Moment hierarchy for the spin-3/2 Heisenberg model on a partly bond-decorated deltoidal trihexagonal lattice, J = (1, 1, 1)

Spins 3/2 sit on the infinite deltoidal trihexagonal lattice with an extra site on each bond of one kind. Its 2D cell has twelve sites (A, B1 to B3, C1, C2, D1 to D6), and B1(−1,1) is B1 shifted by (−1,1) cells. Each cell's 18 bonds form three symmetry classes:
class 1, J₁ = 1: A–B1, A–B1(−1,1), A–B2, A–B2(0,1), A–B3, A–B3(−1,0) (original bonds, making a connected net)
class 2, J₂ = 1: B1–D2, B1–D3, B2–D4, B2–D6, B3–D1, B3–D5 (making three-site paths)
class 3, J₃ = 1: C1–D1(0,−1), C1–D2, C1–D4, C2–D3, C2–D5, C2–D6(1,0) (making three-arm stars)
H = Σ J Sᵢ·Sⱼ counts each bond once, with ħ = 1. Bound the ground-state energy per site, e.

Bounds and proved ranges are rounded outwards (lower ends down, upper ends up), and a tiny safety margin can shift even round values. Gaps and percentages come from the printed numbers.

Let c₁, c₂, c₃ be the means of ⟨S·S⟩ over each class. Then e = 0.5 c₁ + 0.5 c₂ + 0.5 c₃. Squares give a first bound. Their four-spin terms cancel by S×S = iS, and an unbonded pair is given its extreme S·S.
Let S be A's spin, and L₁ the sum over B1, B1(−1,1), B2, B2(0,1), B3, B3(−1,0). For U = −10S − 1.5 L₁ + iS×L₁ and V = 15 + S·L₁,
  0 ≤ U†·U + V² = 600 + 76S·L₁ + 6L₁².
On average S·L₁ = 6c₁ and L₁² ≤ 90, so 456c₁ ≥ −1140.
Let S be B1's spin, and L₁ the sum over A, A(1,−1) and L₂ the sum over D2, D3. For U = −6.1 S − 1.1 L₁ − 1.5 L₂ + iS×(0.7 L₁ + L₂) and V = 9.2 + S·(0.7 L₁ + L₂),
  0 ≤ U†·U + V² = 224.1775 + 32.81 S·L₁ + 44.9 S·L₂ + 3.0475 L₁² + 8.55 L₁·L₂ + 6L₂².
On average S·L₁ = 2c₁, S·L₂ = 2c₂, L₁² ≤ 12, L₁·L₂ ≤ 9 and L₂² ≤ 12, so 65.62 c₁ + 89.8 c₂ ≥ −409.6975.
Let S be C1's spin, and L₃ the sum over D1(0,−1), D2, D4. For U = −5.5 S − 1.5 L₃ + iS×L₃ and V = 8.3 + S·L₃,
  0 ≤ U†·U + V² = 182.3275 + 40.1 S·L₃ + 6L₃².
On average S·L₃ = 3c₃ and L₃² ≤ 24.75, so 120.3 c₃ ≥ −330.8275.
Multiplying by 369/1250000, 0.005568 and 0.004156 and adding gives e ≥ −3.99265 + R, with the remainder R = 0.00002 c₁ − 0.000007 c₂ + 0.00004 c₃ (rounded away from zero). Since c₁ ≥ −15/4, c₂ ≤ 9/4 and c₃ ≥ −15/4, R ≥ −0.00025. So e ≥ −3.9929.

Any state bounds e from above. These repeat a unit along the given cell vectors, perhaps with commuting or disjoint gates on top, so that interval arithmetic can evaluate them on the infinite lattice.
optimized unit | repeated by | e ≤
twelve unentangled spins | (1,0) (0,1) | −3.375 + 10⁻⁶
twelve spins with 18 commuting gates exp(−iθSᶻSᶻ), one a bond, in local axes | (1,0) (0,1) | −3.7445
two 6-site clusters | (1,0) (0,1) | −3.6558
two 6-site clusters joined by four 2-site gates | (1,0) (0,1) | −3.7589

The matrix ⟨P†Q⟩ over any list of operators is positive semidefinite in every state. A ground state averaged over symmetries keeps its energy, so entries can be equated under translations and 12 point operations, and many vanish or coincide by spin symmetries and time reversal. Optimizing over the remaining entries, or moments, is a semidefinite program, whose dual certificate is verified in interval arithmetic. Lists are centred on A, B1, C1 and D1, with 1 included, and reach is the sum of an operator's sites' distances from the centre, in bonds. For example, with A, B1, B2 as sites 0 to 2, the matrix's real part, summed over components, includes
P \ Q | S₀ | S₁ | S₂ | iS₀×S₁ | iS₀×S₂
S₀ | 15/4 | c₁ | c₁ | −c₁ | −c₁
S₁ | c₁ | 15/4 | ⟨S₁·S₂⟩ | c₁ | 0
S₂ | c₁ | ⟨S₁·S₂⟩ | 15/4 | 0 | c₁
iS₀×S₁ | −c₁ | c₁ | 0 | 225/16 − c₁ − ⟨(S₀·S₁)²⟩ | (15/4)⟨S₁·S₂⟩ − Re⟨(S₀·S₁)(S₀·S₂)⟩
iS₀×S₂ | −c₁ | 0 | c₁ | (15/4)⟨S₁·S₂⟩ − Re⟨(S₀·S₁)(S₀·S₂)⟩ | 225/16 − c₁ − ⟨(S₀·S₂)²⟩

rung | operators added (how many at each centre) | moments | e ≥ | relative gap to −3.7589 | uncertified c₁, c₂, c₃ | seconds
1 | Sᵢ to reach 1 (7+5+4+3) | 11 | −5.6251 | 50% | −3.750, −3.750, −3.750 | <0.1
2 | Sᵢ to reach 3 (55+45+13+19) | 115 | −5.6251 | 50% | −3.750, −3.750, −3.750 | <0.1
3 | Sᵢ·Sⱼ on bonds to reach 5 (66+50+15+20) | 288 | −5.6251 | 50% | −3.750, −3.750, −3.750 | 0.2
4 | Sᵢ×Sⱼ on bonds to reach 3 (24+16+6+7) | 374 | −3.9284 | 4.5% | −2.403, −2.695, −2.759 | 0.4
5 | rank-2 SᵢSⱼ on bonds to reach 3 (24+16+6+7) | 374 | −3.9284 | 4.5% | −2.403, −2.695, −2.759 | 0.4
6 | products of spins two steps apart to reach 2 (99+54+18+18) | 954 | −3.8627 | 2.8% | −2.362, −2.657, −2.706 | 2
7 | three-spin products to reach 2 (60+24+12+4) | 1128 | −3.8585 | 2.6% | −2.360, −2.653, −2.703 | 2
8 | Sᵢ to reach 5 (175+157+61+83); Sᵢ×Sⱼ on bonds to reach 5 (66+50+15+20); rank-2 SᵢSⱼ on bonds to reach 5 (66+50+15+20); three-spin products to reach 3 (132+72+24+24) | 4024 | −3.8401 | 2.2% | −2.341, −2.647, −2.692 | 37
Rank 2 is the symmetric traceless part of the tensor product, and pairs two steps apart get all three products. Three-spin products live on connected triples, as Sᵢ(Sⱼ·Sₖ) and Sᵢ·(Sⱼ×Sₖ). The levels of a three-arm star require 3c₃ ≥ −8.25, but rungs 1, 2, 3, 4 and 5 have −11.250, −11.250, −11.250, −8.277 and −8.277. Rung 6 has −8.118.

Starting from rung 7's −3.8585, each group of operators is either dropped or extended by one shell, and the extensions' gains were used to choose rung 8:
operators | e ≥ if dropped | next reach (how many) | moments | e ≥ if extended
Sᵢ | −3.9805 | 4 (115+83+28+45) | 1715 | −3.8518
Sᵢ·Sⱼ on bonds | −3.8777 | 7 (138+104+30+50) | 1612 | −3.8583
Sᵢ×Sⱼ on bonds | −3.9481 | 5 (66+50+15+20) | 1697 | −3.8500
rank-2 SᵢSⱼ on bonds | −3.8585 | 5 (66+50+15+20) | 1697 | −3.8585
products of spins two steps apart | −3.8897 | not run | – | –
three-spin products | −3.8627 | 3 (132+72+24+24) | 1749 | −3.8522
Dropping Sᵢ costs most, 0.122 or 122% of that rung's gap. Of the extensions that were run, that of Sᵢ×Sⱼ on bonds gains most, 0.0085 or 8.5% of that rung's gap.

Rung 8 raises the −3.9929 worked out above to −3.8401, with a separate certificate that isn't printed. So −3.8401 ≤ e ≤ −3.7589, which is 0.3839 to 0.4651 below the unentangled state's −3.375. Quantum Monte Carlo on 768 sites at temperature 1/20 gives an uncertified −3.8178 ± 0.0007, 27% of the way from the lower bound to the upper. Minimizing and maximizing a mean under rung 7 and e ≤ −3.7589 bounds it too.
symmetry-averaged mean | rung 8, uncertified | best trial state | proved range
c₁ | −2.341 | −2.221 | −2.473 to −2.020
c₂ | −2.647 | −2.624 | −2.879 to −2.298
c₃ | −2.692 | −2.673 | −2.751 to −2.441
S·S on A–D1 (2 steps) | 2.039 | not run | 1.574 to 2.217
S·S on A–A(1,0) (2 steps) | 2.010 | not run | ≥ 1.006
S·S on A–C1 (3 steps) | −1.864 | not run | −2.438 to −0.918
S·S on A–B1(−1,0) (3 steps) | −1.939 | not run | not run
S·S on A–D1(0,−1) (4 steps) | 1.998 | not run | not run

At other values of the spin S, rung 7 and a state with commuting gates, its repeating unit and angles chosen afresh for each row, give these bounds, beside the rung's uncertified means, all divided by S²:
S | e/S² ≥ | e/S² ≤ | relative gap | c₁ | c₂ | c₃ | S·S on A–D1
1/2 | −2.2054 | −2.0451 | 7.8% | −1.16 | −1.63 | −1.62 | 0.82
1 | −1.8327 | −1.7527 | 4.6% | −1.07 | −1.29 | −1.31 | 0.88
2 | −1.6584 | −1.6215 | 2.3% | −1.04 | −1.13 | −1.15 | 0.94
5/2 | −1.6253 | −1.5964 | 1.8% | −1.03 | −1.10 | −1.12 | 0.95
3 | −1.6037 | −1.5799 | 1.5% | −1.02 | −1.08 | −1.10 | 0.96